Which solvable potential comes closest to a power plus a logarithm?

In the continuum in three dimensions, H = −∇² + V(r) (ħ = 1, mass ½), with V(r) = r² + 4 ln r. With n radial nodes, bound the levels (n = 0, ℓ = 0), (n = 0, ℓ = 1), (n = 1, ℓ = 0) and (n = 2, ℓ = 0) by pointwise comparison with solvable potentials. Errors, in brackets, are relative to the kinetic energy.

Bounds are rounded outwards (lower ones down, upper ones up). Errors and the gap come from the printed numbers.

Let U be V plus the centrifugal term. If U − W ≥ c everywhere, min–max puts each level above c plus W's level, and U − W ≤ c puts it below. Each c is proved in interval arithmetic, for rounded parameters. Only some of the forms tried are listed. On each side the last is the best, leaving aside any that barely improves on a simpler one. Errors are measured from the middle of the node count's interval.

For n = 0, ℓ = 0, U = r² + 4 ln r, and a validated node count gives 2.367 < E < 2.368, with a kinetic energy near 2.82.
- The Coulomb form, W = s(s − 1)/r² − b/r, has the level −b²/(2n + 2s)². With s = 1 and b = 3.1: W = −3.1/r and U − W ≥ 3.468, tightest at r ≈ 0.64. Adding −(3.1/2)² ≈ −2.403 gives E ≥ 1.06 (46%).
- The Pöschl–Teller form, W = α²s(s − 1)/sinh²(αr) − α²b(b + 1) sech²(αr), has the level −α²(b − s − 2n)² if b > s + 2n. With α = 0.96, s = 0.88 and b = 2.8: W = −0.09732096/sinh²(0.96r) − 9.805824 sech²(0.96r) and U − W ≥ 5.427, tightest at r ≈ 0.27 and 1.1. Adding −(0.96·1.92)² ≈ −3.3974 gives E ≥ 2.02 (12%).
- From below, the search found no gain from moving s away from 1 in the Coulomb form.
- The oscillator form, W = s(s − 1)/r² + b²r², has the level b(4n + 2s + 1). With s = 1 and b = 1.87: W = 3.4969r² and U − W ≤ −2.443, tightest at r ≈ 0.90. Adding 1.87·3 ≈ 5.610 gives E ≤ 3.17 (28%).
- The trigonometric Rosen–Morse form, W = s(s − 1)α²/sin²(αr) − bα cot(αr), has the level −b²/(2n + 2s)² + α²(n + s)² inside a wall at π/α. With α = 1.3, s = 1.28 and b = 3.32: W = 0.605696/sin²(1.3r) − 4.316 cot(1.3r) and U − W ≤ 1.614, tightest at r ≈ 0.34 and 1.2. Adding 1.664² − (3.32/2.56)² ≈ 1.087 gives E ≤ 2.71 (12%).
- From above, the search found no gain from moving s away from 1 in the oscillator form.
The gap is 24%. This is how far the two best curves lie from U:
r | 0.2 | 0.43 | 0.78 | 1.2 | 1.7
probability inside r | 2% | 15% | 50% | 84% | 98%
Pöschl–Teller, below | 0.236 | 0.230 | 0.191 | 0.028 | 0.993
trigonometric Rosen–Morse, above | 0.952 | 0.059 | 0.153 | 0.004 | 0.750

For n = 0, ℓ = 1, U = r² + 4 ln r + 2/r², and a validated node count gives 5.9829 < E < 5.9830, with a kinetic energy near 3.70.
- Pseudoharmonic, with s = 1.3 and b = 1: W = 0.39/r² + r² and U − W ≥ 1.566, tightest at r ≈ 0.90. Adding 1·3.6 ≈ 3.600 gives E ≥ 5.16 (22%).
- Pöschl–Teller, with α = 0.41, s = 1.78 and b = 9.63: W = 0.23339004/sinh²(0.41r) − 17.20787589 sech²(0.41r) and U − W ≥ 16.2519, tightest at r ≈ 0.72 and 1.6. Adding −(0.41·7.85)² ≈ −10.3587 gives E ≥ 5.893 (2.4%).
- Oscillator, with s = 2 and b = 1.48: W = 2/r² + 2.1904r² and U − W ≤ −0.962, tightest at r ≈ 1.3. Adding 1.48·5 ≈ 7.400 gives E ≤ 6.44 (12%).
- Trigonometric Rosen–Morse, with α = 0.89, s = 2.44 and b = 6.69: W = 2.78312256/sin²(0.89r) − 5.9541 cot(0.89r) and U − W ≤ 3.26, tightest at r ≈ 0.73 and 1.6. Adding 2.1716² − (6.69/4.88)² ≈ 2.836 gives E ≤ 6.10 (3.2%).

For n = 1, ℓ = 0, U = r² + 4 ln r, and a validated node count gives 8.154 < E < 8.155, with a kinetic energy near 4.62.
- Pöschl–Teller, with α = 0.53, s = 0.85 and b = 7.31: W = −0.03581475/sinh²(0.53r) − 17.06357949 sech²(0.53r) and U − W ≥ 13.291, tightest at r ≈ 0.27 and 1.9. Adding −(0.53·4.46)² ≈ −5.588 gives E ≥ 7.70 (9.8%).
- Oscillator, with s = 1 and b = 1.33: W = 1.7689r² and U − W ≤ −0.088, tightest at r ≈ 1.6. Adding 1.33·7 ≈ 9.310 gives E ≤ 9.23 (23%).
- Trigonometric Rosen–Morse, with α = 0.98, s = 1.46 and b = 5.02: W = 0.64500464/sin²(0.98r) − 4.9196 cot(0.98r) and U − W ≤ 4.007, tightest at r ≈ 0.36 and 2.0. Adding 2.4108² − (5.02/4.92)² ≈ 4.771 gives E ≤ 8.78 (14%).

For n = 2, ℓ = 0, U = r² + 4 ln r, and a validated node count gives 13.070 < E < 13.071, with a kinetic energy near 6.57.
- Pöschl–Teller, with α = 0.37, s = 0.83 and b = 13.1: W = −0.01931659/sinh²(0.37r) − 25.286799 sech²(0.37r) and U − W ≥ 21.797, tightest at r ≈ 0.28 and 2.4. Adding −(0.37·8.27)² ≈ −9.363 gives E ≥ 12.43 (9.7%).
- Oscillator, with s = 1 and b = 1.2: W = 1.44r² and U − W ≤ 1.029, tightest at r ≈ 2.1. Adding 1.2·11 ≈ 13.200 gives E ≤ 14.23 (18%).
- Trigonometric Rosen–Morse, with α = 0.8, s = 1.68 and b = 7.17: W = 0.731136/sin²(0.8r) − 5.736 cot(0.8r) and U − W ≤ 6.423, tightest at r ≈ 0.40 and 2.6. Adding 2.944² − (7.17/7.36)² ≈ 7.718 gives E ≤ 14.15 (16%).

By these comparisons, the step from (n = 0, ℓ = 1) up to (n = 1, ℓ = 0) is between 1.6 and 2.9, which proves their order.